Is the CCSD density matrix that of any state? Isocyanogen (CNCN) with C2–N2 at 1.7 Å, (8e, 8o)

The model geometry is linear, with these bond lengths in Å: C1–N1 1.16; C1–N2 1.31; C2–N2 1.19. From there C2–N2 is set to 1.7 Å, the pieces moving rigidly. H is the Coulomb Hamiltonian of 8 electrons in the 8 natural orbitals of a ¹A₁ CASSCF/def2-SVP solution, with 9 inner orbitals (7 a₁, 1 b₁, 1 b₂) kept full. This finite model is defined by its integrals in double precision, and its lower bounds say nothing about the continuum.

Orbitals (C2v labels; main atomic weights):
1 (a₁): σ(C1–N2); N2 2s 35%, C1 2p 29%, N2 2p 21%
2 (a₁): σ(C2–N2); N2 2p 34%, C2 2p 34%, N2 2s 28%
3 (b₁), 4 (b₂): π(C2–N2); N2 2p 64%, C2 2p 30%
5 (b₁), 6 (b₂): π*(C2–N2); C2 2p 67%, N2 2p 29%
7 (a₁): σ*(C2–N2); C2 2p 61%, N2 2s 19%
8 (a₁): σ*(C1–N2); C1 2s 33%, N2 2p 30%, C1 2p 20%

The determinant Φ with occupations |22220000⟩ lies at −184.1426 hartree. E is H's lowest singlet eigenvalue, in millihartree (mEh) from there, and −E will be called the correlation energy. Which positivity conditions do the CCSD moments break, and does that take the CCSD energy below E?

Energy bounds are rounded outwards (lower ones down, upper ones up), and the Hartree–Fock, MP2, CCSD and CCSD(T) energies towards E. The bounds' gaps, and the percentages that follow, come from the printed numbers.

⟨H⟩ is linear in the one- and two-electron density matrices (the moments), so its minimum under conditions that every state obeys is a lower bound, here certified in interval arithmetic. The minimizing moments are called the optimum. With annihilators a, occupations n = a†a and their total N, ⟨B†B⟩ ≥ 0 for any linear combination B of monomials aa (D), a†a† (Q) or a†a (G). For aaa (T1) or a†aa (T2), the three-electron terms cancel in ⟨B†B + BB†⟩ ≥ 0. The moments are spin-invariant, and obey the sum rules ⟨X(N − 8)⟩ = ⟨XS_z⟩ = 0 for X = 1 or a†a.

Full CI (492 ¹A₁ functions) gives a state Ψ with the leading weights |22220000⟩ 0.841, |22111100⟩ 0.033, |22022000⟩ 0.032, |22200200⟩ 0.032, |21121010⟩ 0.014, |21210110⟩ 0.014. Ψ proves E ≤ −208.13 and is numerically exact, so a lower bound's gap to that is its own slack. MP2, CCSD (iterated from the CISD amplitudes) and CCSD(T) are floating-point values for the same H, on the restricted Hartree–Fock solution that Φ relaxes to. Its HOMO–LUMO gap is 0.50 hartree. In mEh from Φ, it lies at −1.45, MP2 at −231.08, CCSD at −194.71 and CCSD(T) at −204.38.

The CCSD moments are symmetrized matrix elements between its left (Λ) and right states. They obey the sum rules and give its energy, but since the two states differ, squares need not be positive. Like the optima, they are uncertified. In this selection, n with no arrow counts both spins, and S is an orbital's spin.
rounded mean of | Ψ | CCSD | DQG+T1+T2 | DQG
n₁ | 1.985 | 1.986 | 1.985 | 1.980
n₂ | 1.943 | 1.952 | 1.941 | 1.935
n₃, n₄ | 1.864 | 1.890 | 1.857 | 1.841
n₅, n₆ | 0.135 | 0.109 | 0.142 | 0.159
n₇ | 0.058 | 0.049 | 0.060 | 0.066
n₈ | 0.015 | 0.014 | 0.015 | 0.021
a†₅↑a†₅↓a₃↓a₃↑ | −0.180 | −0.172 | −0.184 | −0.194
a†₇↑a†₇↓a₂↓a₂↑ | −0.086 | −0.084 | −0.089 | −0.099
a†₈↑a†₈↓a₁↓a₁↑ | −0.057 | −0.056 | −0.057 | −0.076
S₃·S₅ | −0.026 | −0.017 | −0.024 | −0.027
S₂·S₇ | −0.019 | −0.014 | −0.017 | −0.019

An eigenvalue is the least value of a condition's mean square over B with coefficients of norm 1. For the CCSD moments:
condition | eigenvalue | its operator B
D | −0.0012 | 0.70 a₆↓a₅↑ − 0.70 a₆↑a₅↓ + 0.12 a₄↓a₃↑ − 0.12 a₄↑a₃↓ + …
Q | −0.0012 | 0.70 a†₃↑a†₄↓ − 0.70 a†₃↓a†₄↑ + 0.12 a†₅↑a†₆↓ − 0.12 a†₅↓a†₆↑ + …
G | −0.0010 | 0.50 a†₃↑a₅↑ − 0.50 a†₃↓a₅↓ − 0.50 a†₄↑a₆↑ + 0.50 a†₄↓a₆↓ + …
T1 | above −10⁻⁵ | –
T2 | −0.0023 | 0.51 n₅↑a₃↑ + 0.39 n₅↓a₃↑ + 0.29 a†₆↑a₅↑a₄↑ − 0.25 a†₃↓a₅↓a₅↑ + 0.24 a†₇↑a₅↑a₂↑ + …

CCSD violates D, for example on orbitals 3, 4 [π(C2–N2)] and 5, 6 [π*(C2–N2)]. Take B₁ = a₄↑a₃↑ and B₂ = a₆↑a₅↑.
rounded mean of | Ψ | CCSD
B₁†B₁ = n₃↑n₄↑ | 0.8733 | 0.8911
B₂†B₂ = n₅↑n₆↑ | 0.0093 | 0.0010
B₁†B₂ = a†₃↑a†₄↑a₆↑a₅↑ | −0.0523 | −0.0358
In the last column the cross term's size exceeds the Cauchy–Schwarz limit √(0.8911×0.0010) = 0.0299. For B = B₁ + 19B₂, ⟨B†B⟩ = 0.8911 + 361×0.0010 − 38×0.0358 = −0.1083, against 2.2432 in Ψ.

CCSD violates Q, for example on orbitals 3, 4 [π(C2–N2)] and 5, 6 [π*(C2–N2)]. Take B₁ = a†₅↑a†₆↑ and B₂ = a†₃↑a†₄↑.
rounded mean of | Ψ | CCSD
B₁†B₁ = (1−n₅↑)(1−n₆↑) = 1 − n₅↑ − n₆↑ + n₅↑n₆↑ | 0.8740 | 0.8917
B₂†B₂ = (1−n₃↑)(1−n₄↑) = 1 − n₃↑ − n₄↑ + n₃↑n₄↑ | 0.0094 | 0.0010
B₁†B₂ = a₆↑a₅↑a†₃↑a†₄↑ = a†₃↑a†₄↑a₆↑a₅↑ | −0.0523 | −0.0358
In the last column the cross term's size exceeds the Cauchy–Schwarz limit √(0.8917×0.0010) = 0.0299. For B = B₁ + 19B₂, ⟨B†B⟩ = 0.8917 + 361×0.0010 − 38×0.0358 = −0.1077, against 2.2800 in Ψ.

CCSD violates G, for example on orbitals 3, 4 [π(C2–N2)] and 5, 6 [π*(C2–N2)]. Take B₁ = a†₅↑a₄↓ and B₂ = a†₃↑a₆↓.
rounded mean of | Ψ | CCSD
B₁†B₁ = n₄↓(1−n₅↑) = n₄↓ − n₄↓n₅↑ | 0.8827 | 0.9000
B₂†B₂ = (1−n₃↑)n₆↓ = n₆↓ − n₃↑n₆↓ | 0.0184 | 0.0095
B₁†B₂ = a†₄↓a₅↑a†₃↑a₆↓ = −a†₃↑a†₄↓a₆↓a₅↑ | 0.1079 | 0.0952
In the last column the cross term's size exceeds the Cauchy–Schwarz limit √(0.9000×0.0095) = 0.0925. For B = B₁ − 9B₂, ⟨B†B⟩ = 0.9000 + 81×0.0095 − 18×0.0952 = −0.0441, against 0.4309 in Ψ.

The lower bounds L are:
conditions | L | gap over −E | seconds
DQ | −1455.94 | 600% | 0.2
DQG | −230.75 | 11% | 0.3
DQG+T1 | −220.86 | 6.1% | 0.7
DQG+T1+T2 | −211.10 | 1.4% | 2.6
Each comes with an identity ⟨H⟩ − L = a sum of squares, which holds for any moments that obey the sum rules. Split by condition, the certificates found give, in mEh:
certificate | moments | D | Q | G | T1 | T2 | rounding | ⟨H⟩ − L
DQ | Ψ | 578.26 | 669.55 | – | – | – | 0.00 | 1247.81
DQ | CCSD | 590.69 | 670.54 | – | – | – | 0.00 | 1261.23
DQG | Ψ | 2.03 | 2.84 | 17.75 | – | – | 0.00 | 22.62
DQG | CCSD | 1.82 | 3.26 | 30.97 | – | – | −0.01 | 36.04
DQG+T1 | Ψ | 0.26 | 0.66 | 7.50 | 4.31 | – | 0.00 | 12.73
DQG+T1 | CCSD | 0.16 | 0.74 | 21.62 | 3.63 | – | 0.00 | 26.15
DQG+T1+T2 | Ψ | 0.00 | 0.02 | 0.60 | 0.00 | 2.34 | 0.01 | 2.97
DQG+T1+T2 | CCSD | 0.00 | 0.03 | 3.99 | 0.00 | 12.37 | 0.00 | 16.39

CCSD is at least 13.42 mEh above E (about 6.4% of −E), although no state has its moments. CCSD(T) is at least 3.75 mEh above E (about 1.8% of −E). DQG already shows that MP2 is below E, and DQG+T1+T2 puts it at least 19.98 mEh below (about 9.6% of −E).